A Bose mixture of 3 + 2 particles with masses 1 and 3

In the 3D continuum (ħ = 1), 3 bosons A of mass 1 and 2 bosons B of mass 3 attract through −g/r, with g = 2 for AA, 1 for BB and 1 for AB. Bound the lowest energy E at zero total momentum.

Final and intermediate bounds are rounded outwards (lower ones down, upper ones up). Gaps come from the printed bounds.

1. Sharing the kinetic energy. Give like pairs k = (pᵢ − pⱼ)/2, and unlike ones, with i in A, k = xpᵢ − ypⱼ, where x + y = 1. Each k is conjugate to its pair's separation, so if the kinetic energy is Σ ak², H is a sum of hydrogen atoms, each at least −g²/(4a). Let S and S′ be each species' sum of p², and ±Q its total momentum. Then Σ k² is (3S − Q²)/4 over AA, (2S′ − Q²)/4 over BB, and 2x²S + 3y²S′ + 2xyQ² over AB. Matching the kinetic energy fixes the three a. The best x below comes from a scan.
x = 3/4: (2/9)(3S − Q²)/4 + (2/9)(2S′ − Q²)/4 + (8/27)(9S/8 + 3S′/16 + 3Q²/8) = S/2 + S′/6,
so E ≥ −(3·2²/(2/9) + 1²/(2/9) + 6·1²/(8/27))/4 = −315/16 ≥ −19.69.
x = 5/8: (422/1083)(3S − Q²)/4 + (118/1083)(2S′ − Q²)/4 + (96/361)(25S/32 + 27S′/64 + 15Q²/32) = S/2 + S′/6,
so E ≥ −(3·2²/(422/1083) + 1²/(118/1083) + 6·1²/(96/361))/4 ≥ −15.64.

2. Local energy. For ψ > 0, E is at least the least Hψ/ψ (Barta). Take a product of e^(−cr) over pairs, with c = μg and μ the reduced mass. Every 1/r cancels, each pair leaves −c²/(2μ), and each angle leaves −w cos θ, with w the product of the corner's two c over its mass. Maximize each triangle's three angles together. With unit vectors eᵢ along the opposite sides, taken round the triangle, Σ wᵢ cos θᵢ = w₁w₂w₃(Σ 1/wᵢ² − |Σ eᵢ/wᵢ|²)/2. Drop the square, unless one 1/w outweighs the other two: then the maximum is on a line, the two larger w less the smallest. Here c = 1 for AA, 3/2 for BB and 3/4 for AB, and the pairs leave −3 − 3/4 − 6·(3/8) = −6.
One triangle AAA: w = 1, 1, 1 give at most 3·1/2 = 1.5
Six triangles AAB: w = 3/4, 3/4, 3/16 give at most 3/4 + 3/4 − 3/16 ≤ 1.313
Three triangles ABB: w = 9/16, 3/8, 3/8 give at most ((9/16)·(3/8)/(3/8) + (9/16)·(3/8)/(3/8) + (3/8)·(3/8)/(9/16))/2 = 0.6875
So E ≥ −6 − 1.5 − 6·1.313 − 3·0.6875 ≥ −17.45.

3. Product states. Any state bounds E from above, by −V²/(4T) after the best dilation, where V is its attraction and T its kinetic energy less the centre of mass's. N particles of mass m add N(1/m − 1/9)⟨p²⟩/2 to T. Clouds from e^(−ar) and e^(−br) have ⟨1/r₁₂⟩ = ab(a² + 3ab + b²)/(a + b)³, which is 5a/8 at a = b. For e^(−ar²/2) and e^(−br²/2) it's 2√(ab/(π(a + b))). T is 4/3 of an A's ⟨p²⟩ plus 2/9 of a B's.
With A in e^(−2r) and B in e^(−3r), T = (4/3)·4 + (2/9)·9 = 22/3 and V = 6·5·2/8 + 5·3/8 + 6·2·3·(2² + 3·2·3 + 3²)/5³ = 18.303. So E ≤ −18.303²/(4·(22/3)) ≤ −11.42.
With A in e^(−r²/2) and B in e^(−r²), T = 1.5·(4/3 + (2/9)·2) = 8/3 and V = (2/√π)(6·√(1/2) + √1 + 6·√(2/3)) ≥ 11.443. So E ≤ −11.443²/(4·(8/3)) ≤ −12.27.

Result: −15.64 ≤ E ≤ −12.27. Relative to the trial state's total binding, 12.27, the gaps are 60.5% (shared kinetic energy at x = 3/4), 27.5% (shared kinetic energy at x = 5/8) and 42.2% (local energy). Alone, each species' energy is at least −N²(N − 1)mg²/16 (Hall–Post), or −9/2 − 3/4 in all, so mixing gains at least 7.02.

Second case. 3 bosons A of mass 1 and 2 bosons B of mass 3 attract through −g/r, with g = 3 for AA, 2 for BB and 1 for AB.

1. Sharing the kinetic energy.
x = 3/4: (2/9)(3S − Q²)/4 + (2/9)(2S′ − Q²)/4 + (8/27)(9S/8 + 3S′/16 + 3Q²/8) = S/2 + S′/6,
so E ≥ −(3·3²/(2/9) + 2²/(2/9) + 6·1²/(8/27))/4 = −639/16 ≥ −39.94.
x = 0.65: (2390/6627)(3S − Q²)/4 + (886/6627)(2S′ − Q²)/4 + (600/2209)(0.845S + 0.3675S′ + 0.455Q²) = S/2 + S′/6,
so E ≥ −(3·3²/(2390/6627) + 2²/(886/6627) + 6·1²/(600/2209))/4 ≥ −31.72.

2. Local energy. Here c = 3/2 for AA, 3 for BB and 3/4 for AB, and the pairs leave −3·(9/4) − 3 − 6·(3/8) = −12.
One triangle AAA: w = 9/4, 9/4, 9/4 give at most 3·(9/4)/2 = 3.375
Six triangles AAB: w = 9/8, 9/8, 3/16 give at most 9/8 + 9/8 − 3/16 ≤ 2.063
Three triangles ABB: w = 9/16, 3/4, 3/4 give at most ((3/4)·(3/4)/(9/16) + (3/4)·(9/16)/(3/4) + (3/4)·(9/16)/(3/4))/2 ≤ 1.063
So E ≥ −12 − 3.375 − 6·2.063 − 3·1.063 ≥ −30.95.

3. Product states. T is 4/3 of an A's ⟨p²⟩ plus 2/9 of a B's.
With A in e^(−7r) and B in e^(−11r), T = (4/3)·49 + (2/9)·121 = 830/9 and V = 9·5·7/8 + 2·5·11/8 + 6·7·11·(7² + 3·7·11 + 11²)/18³ ≥ 84.891. So E ≤ −84.891²/(4·(830/9)) ≤ −19.53.
With A in e^(−2r²) and B in e^(−9r²/2), T = 1.5·((4/3)·4 + (2/9)·9) = 11 and V = (2/√π)(9·√2 + 2·√(9/2) + 6·√(36/13)) ≥ 30.415. So E ≤ −30.415²/(4·11) ≤ −21.02.

Result: −30.95 ≤ E ≤ −21.02. Relative to the trial state's total binding, 21.02, the gaps are 90.0% (shared kinetic energy at x = 3/4), 50.9% (shared kinetic energy at x = 0.65) and 47.2% (local energy). Alone, each species' energy is at least −N²(N − 1)mg²/16 (Hall–Post), or −81/8 − 3 in all, so mixing gains at least 7.89.

Third case. 3 bosons A of mass 1 and 2 bosons B of mass 3 attract through −g/r, with g = 2 for AA, 3 for BB and 4 for AB.

1. Sharing the kinetic energy.
x = 3/4: (2/9)(3S − Q²)/4 + (2/9)(2S′ − Q²)/4 + (8/27)(9S/8 + 3S′/16 + 3Q²/8) = S/2 + S′/6,
so E ≥ −(3·2²/(2/9) + 3²/(2/9) + 6·4²/(8/27))/4 = −837/8 ≥ −104.7.

2. Local energy. Here c = 1 for AA, 9/2 for BB and 3 for AB, and the pairs leave −3 − 27/4 − 6·6 = −183/4.
One triangle AAA: w = 1, 1, 1 give at most 3·1/2 = 1.5
Six triangles AAB: w = 3, 3, 3 give at most 3·3/2 = 4.5
Three triangles ABB: w = 9, 9/2, 9/2 give at most (9·(9/2)/(9/2) + 9·(9/2)/(9/2) + (9/2)·(9/2)/9)/2 ≤ 10.13
So E ≥ −183/4 − 1.5 − 6·4.5 − 3·10.13 ≥ −104.7.

3. Product states. T is 4/3 of an A's ⟨p²⟩ plus 2/9 of a B's.
With A in e^(−5r) and B in e^(−9r), T = (4/3)·25 + (2/9)·81 = 154/3 and V = 6·5·5/8 + 3·5·9/8 + 24·5·9·(5² + 3·5·9 + 9²)/14³ ≥ 130.47. So E ≤ −130.47²/(4·(154/3)) ≤ −82.9.
With A in e^(−2r²) and B in e^(−11r²/2), T = 1.5·((4/3)·4 + (2/9)·11) = 35/3 and V = (2/√π)(6·√2 + 3·√(11/2) + 24·√(44/15)) ≥ 63.895. So E ≤ −63.895²/(4·(35/3)) ≤ −87.4.

Result: −104.7 ≤ E ≤ −87.4. Relative to the trial state's total binding, 87.4, the gaps are 19.8% (shared kinetic energy at x = 3/4) and 19.8% (local energy). Alone, each species' energy is at least −N²(N − 1)mg²/16 (Hall–Post), or −9/2 − 27/4 in all, so mixing gains at least 76.1.